Certifying the spin gap of an acyclic C₁₄H₁₆ hydrocarbon in the Hubbard model

The molecule is C₁₄H₁₆, with the SMILES C=CC=CC=C(C=CC=C)C=CC=C. Its 14 carbons, numbered in that order, have one π orbital each, and the 13 bonds are 1–2–…–10, 11–12–13–14 and 6–11. The Hamiltonian is H = −Σ tᵢⱼhᵢⱼ + U Σ nᵢ↑nᵢ↓, where hᵢⱼ = Σσ (c†ᵢσ cⱼσ + h.c.) hops along a bond. The hopping tᵢⱼ is 0.9 on 2–3, 4–5, 6–7, 6–11, 8–9 and 12–13, and 1.1 on the other bonds, with U = 3.

For 14 π electrons in this finite lattice model, E(M) is the lowest energy with Sᶻ = M, that is, with total spin at least M. Is the ground state a singlet, and by what margin?

Bounds are rounded outwards (lower ones down, upper ones up, after a tiny safety margin that can shift even round values). Gaps and percentages come from the rounded numbers.

The Hückel levels are ±2.0811, ±1.7111, ±1.6385, ±1.3604, ±0.9285, ±0.7385 and ±0.3580, so 14 free electrons close a shell below a gap of 0.7160. Atom by atom, the frontier orbitals are (0.35, 0.12, −0.39, −0.22, 0.38, 0.31, −0.17, −0.31, 0.09, 0.28, −0.17, −0.31, 0.09, 0.28) at −0.3580 and (0.35, −0.12, −0.39, 0.22, 0.38, −0.31, −0.17, 0.31, 0.09, −0.28, −0.17, 0.31, 0.09, −0.28) at 0.3580. Atoms 1, 3, 5, 7, 9, 11 and 13 form one sublattice, against seven in the other, so Lieb's theorem gives S = 0, but not the size of the gap.

Free electrons have −17.63 at M = 0 and −16.92 at M = 1. With the interaction, matrix-product states of bond dimension 200 give E(0) ≤ −9.747 and E(1) ≤ −9.209.

The trial states suggest Δ = E(1) − E(0) ≈ 0.538, but a positive lower bound on Δ needs a lower bound on E(1) above −9.747. We minimize ⟨H⟩ over moments for which ⟨A†B⟩ is a positive semidefinite matrix, and verify the dual solution in interval arithmetic. The sector enters as ⟨A†Z⟩ = 0 for Z = Σnᵢ − 14 and, for M = 1, the total Sᶻ − 1. Moments are averaged over particle–hole conjugation and the symmetry (7↔11, 8↔12, 9↔13, 10↔14). Rung 0 draws A and B from 1, cᵢσ, nᵢ, nᵢ↑nᵢ↓, cᵢ↑cᵢ↓ and the spins Sᵢ, and each later rung adds a family, all together with adjoints, spin-rotated images and i ↔ j.

rung | added | moments | seconds | E(0) ≥ | E(1) ≥ | Δ ≥ | Δ ≤
0 | – | 259 and 456 | 0.3 | −17.633 | −16.917 | −7.170 | 8.424
1 | nᵢ↓cᵢ↑ on the 14 atoms | 336 and 617 | 0.6 | −10.527 | −10.144 | −0.397 | 1.318
2 | Sᶻᵢcⱼ↑ + S⁻ᵢcⱼ↓ on the 13 bonds | 592 and 1158 | 2.1 | −10.068 | −9.621 | 0.126 | 0.859
3 | Sᶻᵢcₖ↑ + S⁻ᵢcₖ↓ on the 13 pairs i, k two bonds apart | 1003 and 2009 | 7.6 | −9.917 | −9.520 | 0.227 | 0.708
4 | c†ⱼ↓cᵢ↑cᵢ↓ on the 13 bonds | 1533 and 3112 | 19 | −9.907 | −9.497 | 0.250 | 0.698
5 | nᵢcⱼ↑ on the 13 bonds | 2187 and 4481 | 51 | −9.839 | −9.401 | 0.346 | 0.630

Rung 2 is the first to prove Δ > 0, and the last bracket is 53% as wide as the expected gap. So the ground state is a singlet, and these bounds put every other spin at least 0.346 higher. The differences of each rung's two lower bounds, 0.383, 0.447, 0.397, 0.410 and 0.438 from rung 1 on, are only estimates. At rung 3, a rotation-invariant mixture with only ⟨S²⟩ ≥ 2 has 1003 moments and gives E(1) ≥ −9.916, a loss of 0.396.

Some uncertified moments at rung 5, beside the symmetry-averaged trial states', are:

moment | M = 0, optimum | M = 0, trial | M = 1, optimum | M = 1, trial
⟨Sᶻ₁⟩ | 0.000 | 0.000 | 0.142 | 0.151
⟨Sᶻ₂⟩ | 0.000 | 0.000 | −0.027 | −0.048
⟨Sᶻ₃⟩ | 0.000 | 0.000 | 0.161 | 0.202
⟨Sᶻ₄⟩ | 0.000 | 0.000 | 0.006 | −0.001
⟨Sᶻ₅⟩ | 0.000 | 0.000 | 0.157 | 0.180
⟨Sᶻ₆⟩ | 0.000 | 0.000 | 0.087 | 0.126
⟨Sᶻ₇⟩ | 0.000 | 0.000 | 0.026 | −0.010
⟨Sᶻ₈⟩ | 0.000 | 0.000 | 0.109 | 0.138
⟨h₁₂⟩ | 1.522 | 1.564 | 1.399 | 1.436
⟨h₂₃⟩ | 0.708 | 0.649 | 0.836 | 0.812
⟨h₃₄⟩ | 1.417 | 1.478 | 1.170 | 1.119
⟨h₄₅⟩ | 0.791 | 0.704 | 1.030 | 1.075
⟨h₅₆⟩ | 1.325 | 1.400 | 0.952 | 0.837
⟨h₆₇⟩ | 0.706 | 0.646 | 0.881 | 0.887
⟨h₇₈⟩ | 1.458 | 1.496 | 1.253 | 1.276
⟨h₈₉⟩ | 0.685 | 0.643 | 0.810 | 0.744

For other values of U the first rungs give these lower bounds on Δ.

U | E(0) ≤ | E(1) ≤ | difference | rung 1 | rung 2 | rung 3
1 | −14.426 | −13.785 | 0.641 | 0.386 | 0.524 | 0.557
2 | −11.808 | −11.216 | 0.592 | −0.056 | 0.308 | 0.372
4 | −8.166 | −7.687 | 0.479 | −0.606 | −0.010 | 0.134
8 | −4.719 | −4.423 | 0.296 | −0.721 | −0.183 | 0.032
16 | −2.471 | −2.313 | 0.158 | −0.463 | −0.145 | 0.025